Two-sided bounds on the ionization energies of glyoxylic acid

Glyoxylic acid, C₂H₂O₃, has the SMILES O=CC(=O)O, whose order numbers its heavy atoms. It is held planar, with these (y, z) in Å: O1 (−0.11, 1.95), C2 (0.57, 0.96), C3 (0.01, −0.47), O4 (0.75, −1.44), O5 (−1.32, −0.51), H on C2 (1.68, 0.97), H on O5 (−1.58, −1.45). Ĥ is the Coulomb Hamiltonian of 8 electrons (30 more are frozen) in 8 orbitals: 2a″² 15a′² 3a″² 16a′² of Hartree–Fock (RHF) in cc-pVDZ, and the span of their 4 most occupied MP2 natural virtuals. Its rounded integrals define a finite-basis problem, not the continuum one. Energies are in eV, with totals counted from E(RHF) = −301.506 Eh. The Fock levels are 2a″ −15.09 (55% on O1), 15a′ −14.16 (55% on O4), 3a″ −13.59 (55% on O4), 16a′ −12.18 (43% on O1), 4a″ 5.51 (35% on C2), 5a″ 12.01 (41% on C3), 17a′ 22.25 and 18a′ 24.78. Percentages are uncertified weights of orbitals on atoms and, below, of vectors in excitations i → a of the RHF determinant (only the largest are listed).

ψ is the lowest of 900 ¹A′ states (in Cs). Bound the vertical ionization energies I₁ ≤ I₂ ≤ …, counted within each symmetry, to ²A′ and ²A″ states of C₂H₂O₃⁺ in the same orbitals, with trial spaces of up to n + 1 holes and n particles (1h, 2h1p, …) and sharp floors under higher levels. Bounds are rounded outwards. Widths are taken from the printed bounds; other table entries, intermediate steps and diagnostics use unrounded values.

As exceptions, the intervals for I + ε and comparisons between bounds come from the printed numbers. In the tables, the Ritz value θ₁ is an upper bound, and so is rounded up.

A converged Temple bound fixes ψ's energy at −2.4611. Counted from there, Ritz values θ_j are upper bounds on I_j. Let W be the Gram matrix of their residuals, with W₁₁ = σ₁². Let β_m be level m + 1, rounded down after an untimed diagonalization and proved by a Cholesky factorization, so that I_(m+1) ≥ β_m. If θ_m < β_m, the eigenvalues of the m×m matrix θ_j δ_jk − W_jk/√((β_m − θ_j)(β_m − θ_k)) are lower bounds on I₁ to I_m (Lehmann; Temple for m = 1).

²A′ has 1176 states, beginning with 90% 16a′ hole, 87% 15a′ hole, 53% 3a″ 16a′ → 4a″ and 44% 2a″ 16a′ → 4a″, and β₁ = 13.10, β₂ = 19.49 and β₃ = 19.75. The bare 16a′ hole has θ = 12.180 + 2.461, and 27% of its variance is from 2h1p terms; its largest part is 7.7% 2a″² 16a′ → 4a″². At 3h2p, θ₁ = 11.651, θ₂ = 13.307, W₁₁ = 11.91, W₂₂ = 13.23 and |W₁₂| = 1.083. Temple gives I₁ ≥ 11.651 − 11.91/(13.10 − 11.651) > 3.42. For m = 2 the diagonal is 11.651 − 11.91/7.839 = 10.13 and 13.307 − 13.23/6.183 = 11.17, and the coupling 1.083/√(7.839×6.183) = 0.156, so I₁ ≥ 10.10 and I₂ ≥ 11.19.
space | size | ms | θ₁ | σ₁ | I₁ ≥ (m = 1) | I₁ ≥ (m = 2) | I₁ ≥ (m = 3) | I₂ without β₁
1h | 2 | 3 | 14.65 | 11.0 | – | −28.19 | – | [−10.05, 16.63]
2h1p | 34 | 3 | 13.29 | 8.61 | – | −0.38 | – | [1.71, 14.81]
3h2p | 206 | 4 | 11.66 | 3.45 | 3.42 | 10.10 | – | [11.19, 13.31]
4h3p | 588 | 23 | 11.53 | 1.96 | 9.09 | 11.03 | 3.71 | [12.62, 13.15]
5h4p | 970 | 100 | 11.478 | 0.593 | 11.260 | 11.433 | 11.434 | [13.044, 13.105]
6h5p | 1142 | 150 | 11.4745 | 0.199 | 11.4500 | 11.4695 | 11.4696 | [13.0959, 13.1010]
At 3h2p, m = 2 is 5.3 times as tight as Temple. At 4h3p, m = 3 is 3.2 times looser than Temple.

²A″ has 1176 states, beginning with 92% 3a″ hole, 90% 2a″ hole, 73% 16a′² → 4a″ and 92% 15a′ 16a′ → 4a″, and β₁ = 14.84, β₂ = 18.15 and β₃ = 19.27. The bare 3a″ hole has θ = 13.591 + 2.461, and 19% of its variance is from 2h1p terms; its largest part is 9.2% 2a″² 3a″ → 4a″². At 3h2p, Temple gives I₁ ≥ 13.684 − 2.804²/(14.84 − 13.684) ≈ 6.88.
space | size | ms | θ₁ | σ₁ | I₁ ≥ (m = 1) | I₁ ≥ (m = 2) | I₁ ≥ (m = 3) | I₂ without β₁
1h | 2 | 2 | 16.06 | 10.0 | – | −163 | – | [−31.80, 17.56]
2h1p | 34 | 2 | 15.19 | 8.38 | – | −27.12 | – | [−7.97, 16.43]
3h2p | 206 | 4 | 13.69 | 2.80 | 6.88 | 11.72 | −35.75 | [12.21, 14.98]
4h3p | 588 | 21 | 13.62 | 1.74 | 11.14 | 12.92 | 13.06 | [14.24, 14.88]
5h4p | 970 | 93 | 13.576 | 0.422 | 13.434 | 13.536 | 13.544 | [14.795, 14.848]
6h5p | 1142 | 150 | 13.5742 | 0.153 | 13.5555 | 13.5690 | 13.5700 | [14.8407, 14.8455]
At 6h5p, m = 3 is 4.5 times as tight as Temple. At 3h2p, m = 3 is 7.3 times looser than Temple.

The best bounds, including those from β, compare with Koopmans' theorem (ε is the Fock level, as rounded) as follows, for the distinct tabulated levels enclosed to within 2 eV:
state | largest part | I | width/I | Koopmans' −ε | I + ε
1 ²A′ | 90% 16a′ hole | [11.4696, 11.4745] | 0.043% | 12.18 | [−0.7104, −0.7055]
2 ²A′ | 87% 15a′ hole | [13.10, 13.1010] | 0.0076% | 14.16 | [−1.0600, −1.0590]
1 ²A″ | 92% 3a″ hole | [13.5700, 13.5742] | 0.031% | 13.59 | [−0.0200, −0.0158]
2 ²A″ | 90% 2a″ hole | [14.8407, 14.8455] | 0.032% | 15.09 | [−0.2493, −0.2445]

So 2 ²A′ lies at least 0.4690 eV below 1 ²A″, against Koopmans' order.